Is the CCSD density matrix that of any state? FPB⁻ with P–F at 3.4 Å, (8e, 8o)

The model geometry is Cs, with these bond lengths in Å: B–P 1.85; P–F 1.70. Angle: F–P–B 103°. From there P–F is set to 3.4 Å, the pieces moving rigidly. H is the Coulomb Hamiltonian of 8 electrons in the 8 natural orbitals of a ¹A′ CASSCF/cc-pVDZ solution, with 11 inner orbitals (9 a′, 2 a″) kept full. This finite model is defined by its integrals in double precision, and its lower bounds say nothing about the continuum.

Orbitals (Cs labels; main atomic weights):
1 (a′): σ(B–P); P 3p 53%, B 2s 42%
2 (a′): in-plane π(B–P); P 3p 65%, B 2p 33%
3 (a″): π(B–P); P 3p 65%, B 2p 34%
4 (a′): nonbonding; F 2p 45%, B 2p 31%
5 (a′): nonbonding; F 2p 53%, B 2p 26%
6 (a″): π*(B–P); B 2p 65%, P 3p 34%
7 (a′): in-plane π*(B–P); B 2p 65%, P 3p 34%
8 (a′): σ*(B–P); P 3p 35%, B 2p 29%, B 2s 19%

The determinant Φ with occupations |22220000⟩ lies at −464.3870 hartree. E is H's lowest singlet eigenvalue, in millihartree (mEh) from there, and −E will be called the correlation energy. Which positivity conditions do the CCSD moments break, and does that take the CCSD energy below E?

Energy bounds are rounded outwards (lower ones down, upper ones up), and the Hartree–Fock, MP2, CCSD and CCSD(T) energies towards E. The bounds' gaps, and the percentages that follow, come from the printed numbers.

⟨H⟩ is linear in the one- and two-electron density matrices (the moments), so its minimum under conditions that every state obeys is a lower bound, here certified in interval arithmetic. The minimizing moments are called the optimum. With annihilators a, occupations n = a†a and their total N, ⟨B†B⟩ ≥ 0 for any linear combination B of monomials aa (D), a†a† (Q) or a†a (G). For aaa (T1) or a†aa (T2), the three-electron terms cancel in ⟨B†B + BB†⟩ ≥ 0. The moments are spin-invariant, and obey the sum rules ⟨X(N − 8)⟩ = ⟨XS_z⟩ = 0 for X = 1 or a†a.

Full CI (924 ¹A′ functions) gives a state Ψ with the leading weights |22220000⟩ 0.450, |22202000⟩ 0.409, |22111100⟩ 0.012, |21120110⟩ 0.011, |21211010⟩ 0.010, |22020200⟩ 0.010. Ψ proves E ≤ −395.41 and is numerically exact, so a lower bound's gap to that is its own slack. MP2, CCSD (iterated from the CISD amplitudes) and CCSD(T) are floating-point values for the same H, on the restricted Hartree–Fock solution that Φ relaxes to. Its HOMO–LUMO gap is 0.21 hartree. In mEh from Φ, it lies at −149.47, MP2 at −272.07, CCSD at −378.21 and CCSD(T) at −452.39. Counted from Hartree–Fock, as is usual, the correlation energy would be only 245.94 mEh, and the shares of −E below would be 1.6 times as large.

The CCSD moments are symmetrized matrix elements between its left (Λ) and right states. They obey the sum rules and give its energy, but since the two states differ, squares need not be positive. Like the optima, they are uncertified. In this selection, n with no arrow counts both spins, and S is an orbital's spin.
rounded mean of | Ψ | CCSD | DQG+T1+T2 | DQG
n₁ | 1.950 | 1.950 | 1.946 | 1.931
n₂ | 1.905 | 2.049 | 1.897 | 1.842
n₃ | 1.901 | 1.935 | 1.893 | 1.840
n₄ | 1.050 | 1.098 | 1.052 | 1.112
n₅ | 0.959 | 0.811 | 0.960 | 1.000
n₆ | 0.105 | 0.069 | 0.113 | 0.117
n₇ | 0.102 | 0.064 | 0.109 | 0.117
n₈ | 0.028 | 0.024 | 0.030 | 0.042
a†₅↑a†₅↓a₄↓a₄↑ | −0.470 | −0.519 | −0.466 | −0.421
a†₆↑a†₆↓a₃↓a₃↑ | −0.143 | −0.128 | −0.145 | −0.148
a†₇↑a†₇↓a₂↓a₂↑ | −0.139 | −0.112 | −0.141 | −0.146
S₂·S₇ | −0.017 | −0.020 | −0.017 | −0.014
S₃·S₆ | −0.017 | −0.017 | −0.017 | −0.014

An eigenvalue is the least value of a condition's mean square over B with coefficients of norm 1. For the CCSD moments:
condition | eigenvalue | its operator B
D | −0.11 | 0.49 a₄↓a₄↑ − 0.47 a₅↓a₄↑ + 0.47 a₅↑a₄↓ + 0.39 a₅↓a₅↑ − 0.28 a₇↓a₇↑ + …
Q | −0.10 | 0.49 a†₂↑a†₄↓ − 0.49 a†₂↓a†₄↑ + 0.42 a†₂↑a†₅↓ − 0.42 a†₂↓a†₅↑ − 0.24 a†₂↑a†₂↓ + …
G | −0.22 | 0.40 a†₂↑a₅↑ + 0.40 a†₂↓a₅↓ − 0.24 a†₃↑a₆↑ − 0.24 a†₃↓a₆↓ − 0.22 n₂↑ + …
T1 | −0.14 | 0.47 a₄↓a₄↑a₃↑ + 0.44 a₅↑a₄↓a₃↑ − 0.42 a₅↓a₄↑a₃↑ + 0.35 a₅↓a₅↑a₃↑ − 0.24 a₆↑a₄↓a₄↑ + …
T2 | −0.25 | 0.26 n₂↑a₅↑ − 0.26 a†₂↓a₅↓a₂↑ + 0.24 n₂↓a₂↑ − 0.21 a†₂↑a₅↑a₄↑ + 0.20 a†₄↑a₇↑a₂↑ + …

CCSD violates D, for example on orbitals 4, 5 [nonbonding]. For B = a₅↑a₄↑, B†B = n₄↑n₅↑ has the mean 0.016 in Ψ, but −0.042 in CCSD.

CCSD violates Q, for example on orbitals 2 [in-plane π(B–P)] and 7 [in-plane π*(B–P)]. For B = a†₂↑a†₇↑, B†B = (1−n₂↑)(1−n₇↑) = 1 − n₂↑ − n₇↑ + n₂↑n₇↑ has the mean 0.007 in Ψ, but −0.050 in CCSD.

CCSD violates G, for example on orbitals 2 [in-plane π(B–P)] and 5 [nonbonding]. For B = a†₂↑a₅↑, B†B = (1−n₂↑)n₅↑ = n₅↑ − n₂↑n₅↑ has the mean 0.025 in Ψ, but −0.048 in CCSD.

CCSD violates T1, for example on orbitals 2 [in-plane π(B–P)], 6 [π*(B–P)] and 7 [in-plane π*(B–P)]. For B = a₇↑a₆↑a₂↑ (braces are anticommutators), {B†, B} = n₂↑n₆↑n₇↑ + (1−n₂↑)(1−n₆↑)(1−n₇↑) = 1 − n₂↑ − n₆↑ − n₇↑ + n₂↑n₆↑ + n₂↑n₇↑ + n₆↑n₇↑ has the mean 0.005 in Ψ, but −0.054 in CCSD.

CCSD violates T2, for example on orbitals 2 [in-plane π(B–P)] and 5 [nonbonding]. For B = a†₂↓a₅↓a₂↑, {B†, B} = n₂↑(1−n₂↓)n₅↓ + (1−n₂↑)n₂↓(1−n₅↓) = n₂↓ − n₂↑n₂↓ + n₂↑n₅↓ − n₂↓n₅↓ has the mean 0.027 in Ψ, but −0.069 in CCSD.

The lower bounds L are:
conditions | L | gap over −E | seconds
DQ | −1501.90 | 280% | 0.5
DQG | −418.86 | 5.9% | 0.7
DQG+T1 | −406.47 | 2.8% | 1.6
DQG+T1+T2 | −397.63 | 0.56% | 9.7
Each comes with an identity ⟨H⟩ − L = a sum of squares, which holds for any moments that obey the sum rules. Split by condition, the certificates found give, in mEh:
certificate | moments | D | Q | G | T1 | T2 | rounding | ⟨H⟩ − L
DQ | Ψ | 523.96 | 582.52 | – | – | – | 0.01 | 1106.49
DQ | CCSD | 518.58 | 605.11 | – | – | – | 0.00 | 1123.69
DQG | Ψ | 3.88 | 1.77 | 17.80 | – | – | 0.00 | 23.45
DQG | CCSD | 4.44 | 5.19 | 31.02 | – | – | 0.00 | 40.65
DQG+T1 | Ψ | 0.79 | 0.58 | 4.69 | 5.00 | – | 0.00 | 11.06
DQG+T1 | CCSD | 1.95 | 3.57 | 13.38 | 9.37 | – | −0.01 | 28.26
DQG+T1+T2 | Ψ | 0.02 | 0.14 | 0.55 | 0.00 | 1.50 | 0.01 | 2.22
DQG+T1+T2 | CCSD | 0.51 | 1.39 | 3.36 | 0.70 | 13.47 | −0.01 | 19.42

CCSD is at least 17.20 mEh above E (about 4.3% of −E), although no state has its moments. DQG already shows that CCSD(T) is below E, and DQG+T1+T2 puts it at least 54.76 mEh below (about 14% of −E). MP2 is at least 123.34 mEh above E (about 31% of −E).